Sums of squares for a spin-½ chain with XIX, XXZ, ZXX, XZ and ZX terms

Each site n ∈ ℤ has a spin ½, with Pauli matrices Xₙ, Yₙ, Zₙ, and

H = Σₙ [XₙXₙ₊₂ − 0.5 (XₙXₙ₊₁Zₙ₊₂ + ZₙXₙ₊₁Xₙ₊₂ + XₙZₙ₊₁ + ZₙXₙ₊₁)].

Bound the ground-state energy per site, e, by writing H as a constant plus squares.

Bounds are rounded outwards (lower ones down, upper ones up), but values after ≈ are rounded to the nearest. Gaps come from the printed numbers.

Term by term, e ≥ −3. Anticommuting terms do better, with a term shared among its translates where that helps: (−0.25X₁X₂Z₃ − 0.5X₁Z₂ − 0.25X₂X₃Z₄)² = 0.375 and (X₁X₃ − 0.5Z₁X₂X₃ − 0.5Z₃X₄)² = 1.5, so e ≥ −√0.375 − √1.5 ≥ −1.838.

A square A†A has a nonnegative mean, and a Pauli string's lies in [−1, 1]. Write ≃ for equality once summed over translates.
A = 4 − 2X₂Z₃ − 2Z₃X₄ + 3X₁X₃ − 2Z₁X₂X₃ has A†A = 37 − 16X₂Z₃ − 16Z₃X₄ + 24X₁X₃ + 8X₂X₄ − 16Z₁X₂X₃ ≃ 37 − 16X₁Z₂ − 16Z₁X₂ + 32X₁X₃ − 16Z₁X₂X₃.
The summand of H is then ≃ 0.03125 A†A − 1.15625 − 0.5 X₁X₂Z₃, so e ≥ −1.15625 − 0.5 = −1.65625.

A better choice:
B = 1 − X₁Z₂ − Z₂X₃ + X₁X₃ has B†B = 4 − 4X₁Z₂ − 4Z₂X₃ + 4X₁X₃ ≃ 4 − 4X₁Z₂ − 4Z₁X₂ + 4X₁X₃.
C = 5 + 3X₃X₅ − 3X₁X₂Z₃ − 3X₃X₄Z₅ has C†C = 52 + 30X₃X₅ − 30X₁X₂Z₃ − 30X₃X₄Z₅ ≃ 52 + 30X₁X₃ − 60X₁X₂Z₃.
D = 5 + 3X₁X₃ − 3Z₁X₂X₃ − 3Z₃X₄X₅ has D†D = 52 + 30X₁X₃ − 30Z₁X₂X₃ − 30Z₃X₄X₅ ≃ 52 + 30X₁X₃ − 60Z₁X₂X₃.
The summand of H is then ≃ (1/8) B†B + (1/120) C†C + (1/120) D†D − 41/30, so e ≥ −41/30 ≈ −1.3667.

A better choice:
E = 7 − 5X₂Z₃ − 5Z₃X₄ + 2X₁X₃ + 5X₂X₄ + 2X₃X₅ has E†E = 132 − 120X₂Z₃ − 120Z₃X₄ + 28X₁X₃ + 120X₂X₄ + 28X₃X₅ + 8X₁X₅ + 20X₁X₂X₃X₄ + 20X₂X₃X₄X₅ ≃ 132 − 120X₁Z₂ − 120Z₁X₂ + 176X₁X₃ + 8X₁X₅ + 40X₁X₂X₃X₄.
F = 7 + 3iX₂Y₃ − 2Z₂X₃ + 5X₁X₃ − 3Z₁X₂X₃ − Z₂X₃X₄ − 4Z₃X₄X₅ has F†F = 113 + 4X₄ − 20X₁Z₂ − 28Z₂X₃ + 70X₁X₃ + 18Z₁Z₃ − 30X₁X₂Z₃ − 42Z₁X₂X₃ − 14Z₂X₃X₄ − 56Z₃X₄X₅ − 10X₁Z₂X₄ − 24X₂X₃X₄X₅ ≃ 113 + 4X₁ − 20X₁Z₂ − 28Z₁X₂ + 70X₁X₃ + 18Z₁Z₃ − 30X₁X₂Z₃ − 112Z₁X₂X₃ − 10X₁Z₂X₄ − 24X₁X₂X₃X₄.
G = 5 − X₃Z₄ − Z₁Z₃ + 2X₃X₅ − 2X₁X₂Z₃ − X₂X₃Z₄ − 2X₃X₄Z₅ has G†G = 40 + 2X₂ − 10X₃Z₄ − 4Z₄X₅ − 10Z₁Z₃ + 20X₃X₅ − 20X₁X₂Z₃ − 10X₂X₃Z₄ − 20X₃X₄Z₅ − 4X₂Z₄X₅ ≃ 40 + 2X₁ − 10X₁Z₂ − 4Z₁X₂ + 20X₁X₃ − 10Z₁Z₃ − 50X₁X₂Z₃ − 4X₁Z₃X₄.
J = 1 − 5iX₂Y₃ + X₂Z₃ − 2X₁X₃ + Z₁Z₃ − 2X₂X₄ + 3X₃X₅ − 4X₁X₂Z₃ has J†J = 61 − 8X₁ − 10X₃ + 2Z₁X₂ + 2X₂Z₃ − 4Z₃X₄ + 36X₁X₃ + 4Y₁Y₃ + 2Z₁Z₃ − 4X₂X₄ + 6X₃X₅ − 12X₁X₅ − 28X₁X₂Z₃ − 10Z₁X₂X₃ + 16X₁Z₃X₄ + 30X₂Z₃X₅ + 8X₁X₂X₃X₄ − 4Z₁X₂Z₃X₄ − 12X₂X₃X₄X₅ ≃ 61 − 18X₁ + 2X₁Z₂ − 2Z₁X₂ + 38X₁X₃ + 4Y₁Y₃ + 2Z₁Z₃ − 12X₁X₅ − 28X₁X₂Z₃ − 10Z₁X₂X₃ + 30X₁Z₂X₄ + 16X₁Z₃X₄ − 4X₁X₂X₃X₄ − 4Z₁X₂Z₃X₄.
The summand of H is then ≃ 0.0029 E†E + 0.0043 F†F + 0.0066 G†G + 0.0014 J†J − 1.2181 − 0.0052 X₁ − 0.0028 X₁Z₂ − 0.0024 Z₁X₂ + 0.0034 X₁X₃ − 0.0056 Y₁Y₃ − 0.0142 Z₁Z₃ − 0.0064 X₁X₅ − 0.0018 X₁X₂Z₃ − 0.0044 Z₁X₂X₃ + 0.001 X₁Z₂X₄ + 0.004 X₁Z₃X₄ − 0.0072 X₁X₂X₃X₄ + 0.0056 Z₁X₂Z₃X₄, so e ≥ −1.2821, after subtracting the sizes of the leftover strings.

Matrix-product states of bond dimension χ give e ≤ −1.013 (χ = 2), −1.022 (χ = 4), −1.030 (χ = 8) and −1.032 (χ = 16 to 32). From its unrounded means, the best has ⟨E†E⟩ = 16.1, ⟨F†F⟩ = 16.2, ⟨G†G⟩ = 10.6 and ⟨J†J⟩ = 11. With their weights these contribute 0.047 + 0.070 + 0.070 + 0.015 = 0.202 to its excess of about 0.250 over −1.2821, and the leftover strings the rest. The best product state found has −1.0000, which puts the correlation energy at about 0.0320. Gaps to −1.032 below are fractions of that.

A semidefinite program finds the best squares built from all strings, of limited length, in a window of sites, with leftover terms of H bounded by their size:

most factors | most sites spanned | window | strings | e ≥ | gap | time
1 | 1 | 4 | 13 | −2.12501 | 34× | 0.01 s
1 | 1 | 12 | 37 | −2.12501 | 34× | 0.02 s
2 | 2 | 4 | 40 | −1.340 | 963% | 0.02 s
2 | 2 | 10 | 112 | −1.324 | 913% | 0.3 s
2 | 3 | 6 | 100 | −1.155 | 384% | 0.2 s
3 | 3 | 4 | 112 | −1.305 | 853% | 0.2 s
3 | 3 | 6 | 208 | −1.085 | 166% | 2 s
2 | 3 | 10 | 184 | −1.147 | 359% | 2 s

So −1.085 ≤ e ≤ −1.032. The lower bound comes from the row (3, 3, 6), by a separate certificate that is not printed. The row (2, 3, 6) falls from −1.155 to −1.218 when the squares may not use XₙXₙ₊₁ anywhere, −1.202 without Zₙ, −1.178 without XₙXₙ₊₂, −1.177 without ZₙXₙ₊₁, −1.177 without the identity, −1.172 without Xₙ, −1.170 without XₙYₙ₊₂ and −1.170 without YₙXₙ₊₂. Other strings, which it uses no more than these, were not tested.

uncertified mean | best row's optimum | trial state
XₙXₙ₊₂ | −0.575 | −0.683
XₙXₙ₊₁Zₙ₊₂ | 0.396 | 0.273
ZₙXₙ₊₁Xₙ₊₂ | 0.396 | 0.273
XₙZₙ₊₁ | 0.112 | 0.077
ZₙXₙ₊₁ | 0.112 | 0.077
Xₙ | 0.044 | 0.035
YₙYₙ₊₂ | 0.314 | 0.190
ZₙZₙ₊₂ | 0.283 | 0.176
XₙXₙ₊₄ | 0.252 | 0.440